A Schur complement for the transverse-field Ising model on a triangle with three tails

The bonds ⟨ij⟩ are 1–2, 1–3, 1–4, 2–3, 2–5, 3–6. With Pauli matrices, H = Σ J ZᵢZⱼ − Σ h Xᵢ. Enclose the lowest eigenvalue E₀ for
  (a) J = 1; h = 4
  (b) J = 2; h = 1

Bounds, including intermediate ones, are rounded outwards (lower ones down, upper ones up). Percentages come from the rounded numbers as printed.

(a) No off-diagonal element is positive, so by Perron–Frobenius some ground state is nonnegative and has every symmetry. Up to the site permutations (1 2 3)(4 5 6) and (1 2)(4 5), and flipping all spins, the amplitudes (with their weights) are ψ₁ on ↑↑↑↑↑↑ (2), ψ₂ on ↓↑↑↑↑↑ (6), ψ₃ on ↑↑↑↓↑↑ (6), ψ₄ on ↓↓↑↑↑↑ (6), ψ₅ on ↓↑↑↓↑↑ (6), ψ₆ on ↓↑↑↑↓↑ (12), ψ₇ on ↑↑↑↓↓↑ (6), ψ₈ on ↓↓↓↑↑↑ (2), ψ₉ on ↓↓↑↓↑↑ (12), ψ₁₀ on ↓↓↑↑↑↓ (6). The weight w counts the configurations that share an amplitude. H is symmetric for the squared norm Σ wψ², and ⟨H⟩ = Σ wψ(Hψ)/Σ wψ². On the amplitudes, H acts as
  (Hψ)₁ = 6ψ₁ − 12ψ₂ − 12ψ₃
  (Hψ)₂ = −4ψ₁ − 8ψ₄ − 4ψ₅ − 8ψ₆
  (Hψ)₃ = −4ψ₁ + 4ψ₃ − 4ψ₅ − 8ψ₆ − 8ψ₇
  (Hψ)₄ = −8ψ₂ − 2ψ₄ − 4ψ₈ − 8ψ₉ − 4ψ₁₀
  (Hψ)₅ = −4ψ₂ − 4ψ₃ + 2ψ₅ − 16ψ₉
  (Hψ)₆ = −4ψ₂ − 4ψ₃ − 2ψ₆ − 8ψ₉ − 8ψ₁₀
  (Hψ)₇ = −8ψ₃ + 2ψ₇ − 4ψ₈ − 8ψ₉ − 4ψ₁₀
  (Hψ)₈ = −12ψ₄ − 12ψ₇
  (Hψ)₉ = −4ψ₄ − 8ψ₅ − 8ψ₆ − 4ψ₇
  (Hψ)₁₀ = −4ψ₄ − 16ψ₆ − 4ψ₇ − 4ψ₁₀

Single out ψ₁₀, which has the lowest diagonal entry. Call its index a, and write Hₐₖ for the coefficient of ψₖ in (Hψ)ₐ. The block Q of the other amplitudes has no positive off-diagonal element. So for any positive vector u, it exceeds the diagonal matrix of the ratios dₖ = (Qu)ₖ/uₖ by a sum of squares. Eliminating those amplitudes then proves H ≥ E, if E is below every dₖ and Σₖ HₐₖHₖₐ/(dₖ − E) ≤ Hₐₐ − E. With u = (1, …, 1) the ratios are −18, −24, −20, −22, −22, −18, −18, −24, −24, and E = −26.06 passes:
  16/(−22 + 26.06) + 128/(−18 + 26.06) + 16/(−18 + 26.06) ≤ 21.8069 ≤ −4 + 26.06 = 22.06.

For an upper bound, ψ = (5, 7, 6, 8, 6, 8, 6, 7, 7, 9) has Hψ = (−126, −172, −132, −192, −152, −196, −156, −168, −168, −220) and ⟨H⟩ = (−1260 − 7224 − 4752 − 9216 − 5472 − 18816 − 5616 − 2352 − 14112 − 11880)/(50 + 294 + 216 + 384 + 216 + 768 + 216 + 98 + 588 + 486) ≤ −24.3365. Second-order perturbation theory, Hₐₐ − Σₖ HₐₖHₖₐ/(Hₖₖ − Hₐₐ), gives −4 − 8 − 64 − 8/3 ≈ −78.667, provably too low.

Hence −26.06 ≤ E₀ ≤ −24.3365, a gap of 8.5% of the trial energy's depth below the best unsymmetrized configuration (at −4). Numerically (uncertified) E₀ ≈ −24.3541, so the lower bound has 99% of the slack.

(b) Now
  (Hψ)₁ = 12ψ₁ − 3ψ₂ − 3ψ₃
  (Hψ)₂ = −ψ₁ − 2ψ₄ − ψ₅ − 2ψ₆
  (Hψ)₃ = −ψ₁ + 8ψ₃ − ψ₅ − 2ψ₆ − 2ψ₇
  (Hψ)₄ = −2ψ₂ − 4ψ₄ − ψ₈ − 2ψ₉ − ψ₁₀
  (Hψ)₅ = −ψ₂ − ψ₃ + 4ψ₅ − 4ψ₉
  (Hψ)₆ = −ψ₂ − ψ₃ − 4ψ₆ − 2ψ₉ − 2ψ₁₀
  (Hψ)₇ = −2ψ₃ + 4ψ₇ − ψ₈ − 2ψ₉ − ψ₁₀
  (Hψ)₈ = −3ψ₄ − 3ψ₇
  (Hψ)₉ = −ψ₄ − 2ψ₅ − 2ψ₆ − ψ₇
  (Hψ)₁₀ = −ψ₄ − 4ψ₆ − ψ₇ − 8ψ₁₀

Single out ψ₁₀. With u = (1, …, 1) the ratios are 6, −6, 2, −9, −2, −8, −1, −6, −6, and E = −11.13 passes:
  1/(−9 + 11.13) + 8/(−8 + 11.13) + 1/(−1 + 11.13) ≤ 3.1242 ≤ −8 + 11.13 = 3.13.

With u = (1, 2, 1, 4, 1, 5, 2, 2, 2) the ratios are 3, −10, −8, −13/2, −7, −27/5, 0, −9, −9, and E = −10.09 passes:
  1/(−13/2 + 10.09) + 8/(−27/5 + 10.09) + 1/(0 + 10.09) ≤ 2.0835 ≤ −8 + 10.09 = 2.09.

For an upper bound, ψ = (1, 4, 2, 8, 2, 12, 3, 3, 4, 29) has Hψ = (−6, −43, −17, −80, −14, −120, −32, −33, −39, −291) and ⟨H⟩ = (−12 − 1032 − 204 − 3840 − 168 − 17280 − 576 − 198 − 1872 − 50634)/(2 + 96 + 24 + 384 + 24 + 1728 + 54 + 18 + 192 + 5046) = −9477/946 ≤ −10.0179. Second-order perturbation theory gives −8 − 1/4 − 2 − 1/12 ≈ −10.333, provably too low.

Hence −10.09 ≤ E₀ ≤ −10.0179, a gap of 3.6% of the trial energy's depth below the best unsymmetrized configuration (at −8). Numerically E₀ ≈ −10.0223, so the lower bound has 94% of the slack.